Lattice gas on a chain with the infinite-range repulsion 243(1/3)ʳ, altered at short range

Each site of an infinite chain holds at most one classical particle, and every pair at distance r costs V(r) = 243(1/3)ʳ, except that V(1) = 36. Bound the least energy per site, E₀, over all configurations of density θ = 1/3, 4/11, 1/2 or 6/11.

Bounds, including those on the terms of a sum, are rounded outwards (lower ones down, upper ones up) after allowing for numerical error, so even a round value can move by one in the last place. Gaps come from the printed bounds.

Number the particles along the chain. The distance from one to its k-th successor is an integer with mean k/θ. If a potential U is convex, Jensen's inequality says that it costs least when that distance takes only the two nearest integers. Summing over k gives Hubbard's lower bound.

Here V = 36, 27, 9, 3, 1, 1/3, … is not convex, as its second difference is −9 at r = 2. The greatest convex U below V differs from it in U(2) = 45/2.

Another bound treats distances below R exactly, by a linear program over the frequencies of R-site windows. The positive tail can be dropped, or kept as a convex potential by extending it linearly inwards. For R = 2 the extension is 45 at r = 1, which leaves −9 for the windows. Hubbard's bound on the convex part is then added to theirs.

At θ = 1/3, k = 1 costs at least U(3) = 9 per particle. Each further step in k adds 3 to the distances, and all those terms add at least 0.3461. The sum, times θ, gives E₀ ≥ 3.1153. Particles at ⌊k/θ⌋ repeat 100 and have just these distances, at all of which U = V, so they are a ground state, and the same series, rounded up, gives E₀ ≤ 3.1154.

At θ = 4/11, k = 1 to 4 cost at least (U(2) + 3U(3))/4 = 12.375, (U(5) + U(6))/2 ≥ 0.6666, (3U(8) + U(9))/4 ≥ 0.0308 and U(11) ≥ 0.0013 per particle. Each further 4 in k adds 11 to the distances, and all those terms add at least 0.000080. The sum, times θ, gives E₀ ≥ 4.7541. The most even pattern, 10100100100 repeated, has E ≤ 5.1633. Domains that repeat 100 on 3/11 and 1100100100100100 on 8/11 of the chain do better, with E ≤ 4.8825. So Hubbard's bound leaves a gap of 2.6% of that energy. The table gives the lower bounds from windows, with their gaps.

R | tail dropped | tail kept
2 | 0 (100%) | 1.8905 (61%)
6 | 4.7727 (2.2%) | 4.8753 (0.15%)
8 | 4.8787 (0.078%) | 4.8821 (0.0082%)
10 | 4.8815 (0.020%) | 4.8821 (0.0082%)

So 4.8821 ≤ E₀ ≤ 4.8825.

At θ = 1/2, k = 1 costs at least U(2) = 22.5 per particle. Each further step in k adds 2 to the distances, and all those terms add at least 3.374. The sum, times θ, gives E₀ ≥ 12.937. The most even pattern, 10 repeated, has E ≤ 15.188. Repeating 1100 does better, with E ≤ 13.051. So Hubbard's bound leaves a gap of 0.87%.

R | tail dropped | tail kept
2 | 0 (100%) | 10.687 (18%)
6 | 13.000 (0.39%) | 13.048 (0.023%)
8 | 13.027 (0.18%) | 13.048 (0.023%)
10 | 13.049 (0.015%) | 13.049 (0.015%)

So 13.049 ≤ E₀ ≤ 13.051.

At θ = 6/11, k = 1 to 6 cost at least (U(1) + 5U(2))/6 = 24.75, (U(3) + 2U(4))/3 = 5, (U(5) + U(6))/2 ≥ 0.6666, (2U(7) + U(8))/3 ≥ 0.0864, (5U(9) + U(10))/6 ≥ 0.0109 and U(11) ≥ 0.0013 per particle. Each further 6 in k adds 11 to the distances, and all those terms add at least 0.00023. The sum, times θ, gives E₀ ≥ 16.644. The most even pattern, 11010101010 repeated, has E ≤ 18.691. Repeating 11011001100 does better, with E ≤ 17.219. So Hubbard's bound leaves a gap of 3.3%.

R | tail dropped | tail kept
2 | 3.272 (81%) | 14.599 (15%)
6 | 17.090 (0.75%) | 17.215 (0.023%)
8 | 17.202 (0.099%) | 17.215 (0.023%)
10 | 17.216 (0.017%) | 17.218 (0.0058%)

So 17.218 ≤ E₀ ≤ 17.219, which meet to within rounding.

The linear programs took 0.5 s.